Testing eleven moments of four fermion modes

The c are fermion operators, and n = c†c. Does any state have these means?
  (a) ⟨n₁⟩ = 0.6, ⟨n₂⟩ = 0.6, ⟨n₃⟩ = 0.45, ⟨n₄⟩ = 0.25, ⟨n₁n₄⟩ = 0.05, ⟨n₂n₃⟩ = 0, ⟨n₃n₄⟩ = 0.15, ⟨c†₂c₃⟩ = 0.35, ⟨n₂c†₁c₄⟩ = 0.35, ⟨n₂c†₃c₄⟩ = 0.2, ⟨c†₁c†₂c₄c₃⟩ = −0.15
  (b) ⟨n₁⟩ = 0.5, ⟨n₂⟩ = 0.5, ⟨n₃⟩ = 0.5, ⟨n₄⟩ = 0.5, ⟨n₁n₄⟩ = 0.1, ⟨n₂n₃⟩ = 0.1, ⟨n₃n₄⟩ = 0.4, ⟨c†₂c₃⟩ = 0, ⟨n₂c†₁c₄⟩ = 0, ⟨n₂c†₃c₄⟩ = 0, ⟨c†₁c†₂c₄c₃⟩ = 0.4
  (c) ⟨n₁⟩ = 0.86, ⟨n₂⟩ = 0.54, ⟨n₃⟩ = 0.56, ⟨n₄⟩ = 0.74, ⟨n₁n₄⟩ = 0.16, ⟨n₂n₃⟩ = 0.06, ⟨n₃n₄⟩ = 0.04, ⟨c†₂c₃⟩ = −0.28, ⟨n₂c†₁c₄⟩ = −0.36, ⟨n₂c†₃c₄⟩ = 0.12, ⟨c†₁c†₂c₄c₃⟩ = 0.26
  (d) ⟨n₁⟩ = 0.64, ⟨n₂⟩ = 0.3, ⟨n₃⟩ = 0.6, ⟨n₄⟩ = 0.96, ⟨n₁n₄⟩ = 0.16, ⟨n₂n₃⟩ = 0.26, ⟨n₃n₄⟩ = 0.1, ⟨c†₂c₃⟩ = 0.26, ⟨n₂c†₁c₄⟩ = 0.2, ⟨n₂c†₃c₄⟩ = −0.2, ⟨c†₁c†₂c₄c₃⟩ = 0

(a) For A = x₁·n₂ + x₂·c†₂c₃ + x₃·c†₃c₄ + x₄·c†₄c₁ with real x, every state has ⟨A†A⟩ = xᵀMx ≥ 0 (the G condition). Here Mᵢⱼ is the real part of ⟨Oᵢ†Oⱼ⟩, for the operators O in A. The given means are real, so the adjoint of each operator has the same mean:
  M₁₁ = ⟨n₂⟩; M₁₂ = ⟨c†₂c₃⟩; M₁₃ = ⟨n₂c†₃c₄⟩; M₁₄ = ⟨n₂c†₁c₄⟩
  M₂₂ = ⟨n₃⟩ − ⟨n₂n₃⟩; M₂₃ = 0; M₂₄ = −⟨c†₁c†₂c₄c₃⟩
  M₃₃ = ⟨n₄⟩ − ⟨n₃n₄⟩; M₃₄ = 0
  M₄₄ = ⟨n₁⟩ − ⟨n₁n₄⟩
With the given numbers, M = [[0.6, 0.35, 0.2, 0.35], [0.35, 0.45, 0, 0.15], [0.2, 0, 0.1, 0], [0.35, 0.15, 0, 0.55]]. No principal 2 × 2 minor is negative. Completing squares,
  20xᵀMx = 2(2x₁ + x₃)² + (1/4)(4x₁ + 7x₂ + 7x₄)² − (1/20)(37x₂ + 5x₄)² + (326/5)x₂².

The squared forms are independent, so a negative coefficient makes xᵀMx negative for some x, and no state has these means. For example, A = n₂ − c†₂c₃ − 2c†₃c₄ demands ⟨n₂⟩ + ⟨n₃⟩ + 4⟨n₄⟩ − 2⟨c†₂c₃⟩ − ⟨n₂n₃⟩ − 4⟨n₃n₄⟩ − 4⟨n₂c†₃c₄⟩ ≥ 0, but 0.6 + 0.45 + 4·0.25 − 2·0.35 − 4·0.15 − 4·0.2 = −0.05.

(b) With the given numbers, M = [[0.5, 0, 0, 0], [0, 0.4, 0, −0.4], [0, 0, 0.1, 0], [0, −0.4, 0, 0.4]]. Completing squares,
  10xᵀMx = 5x₁² + x₃² + 4(x₂ − x₄)².

No square has a negative coefficient, which proves nothing by itself. But the means are those of −2|1100⟩ − |1001⟩ − |0110⟩ − 2|0011⟩ (created in the order of the modes), of squared norm 10.

(c) With the given numbers, M = [[0.54, −0.28, 0.12, −0.36], [−0.28, 0.5, 0, −0.26], [0.12, 0, 0.7, 0], [−0.36, −0.26, 0, 0.7]]. Completing squares,
  50xᵀMx = (1/35)(6x₁ + 35x₃)² + (1/25)(−14x₁ + 25x₂ − 13x₄)² + (2/8825)(−316x₁ + 353x₄)² − (55583/12355)x₁².

No state has these means: A = n₂ + c†₂c₃ + c†₄c₁ demands ⟨n₁⟩ + ⟨n₂⟩ + ⟨n₃⟩ + 2⟨c†₂c₃⟩ − ⟨n₁n₄⟩ − ⟨n₂n₃⟩ + 2⟨n₂c†₁c₄⟩ − 2⟨c†₁c†₂c₄c₃⟩ ≥ 0, but 0.86 + 0.54 + 0.56 + 2·(−0.28) − 0.16 − 0.06 + 2·(−0.36) − 2·0.26 = −0.06.

(d) With the given numbers, M = [[0.3, 0.26, −0.2, 0.2], [0.26, 0.34, 0, 0], [−0.2, 0, 0.86, 0], [0.2, 0, 0, 0.48]]. Completing squares,
  50xᵀMx = (1/6)(5x₁ + 12x₄)² + (1/17)(13x₁ + 17x₂)² + (1/43)(−10x₁ + 43x₃)² − (6287/4386)x₁².

No state has these means: A = 3n₂ − 2c†₂c₃ + c†₃c₄ − c†₄c₁ demands ⟨n₁⟩ + 9⟨n₂⟩ + 4⟨n₃⟩ + ⟨n₄⟩ − 12⟨c†₂c₃⟩ − ⟨n₁n₄⟩ − 4⟨n₂n₃⟩ − ⟨n₃n₄⟩ − 6⟨n₂c†₁c₄⟩ + 6⟨n₂c†₃c₄⟩ − 4⟨c†₁c†₂c₄c₃⟩ ≥ 0, but 0.64 + 9·0.3 + 4·0.6 + 0.96 − 12·0.26 − 0.16 − 4·0.26 − 0.1 − 6·0.2 + 6·(−0.2) = −0.12.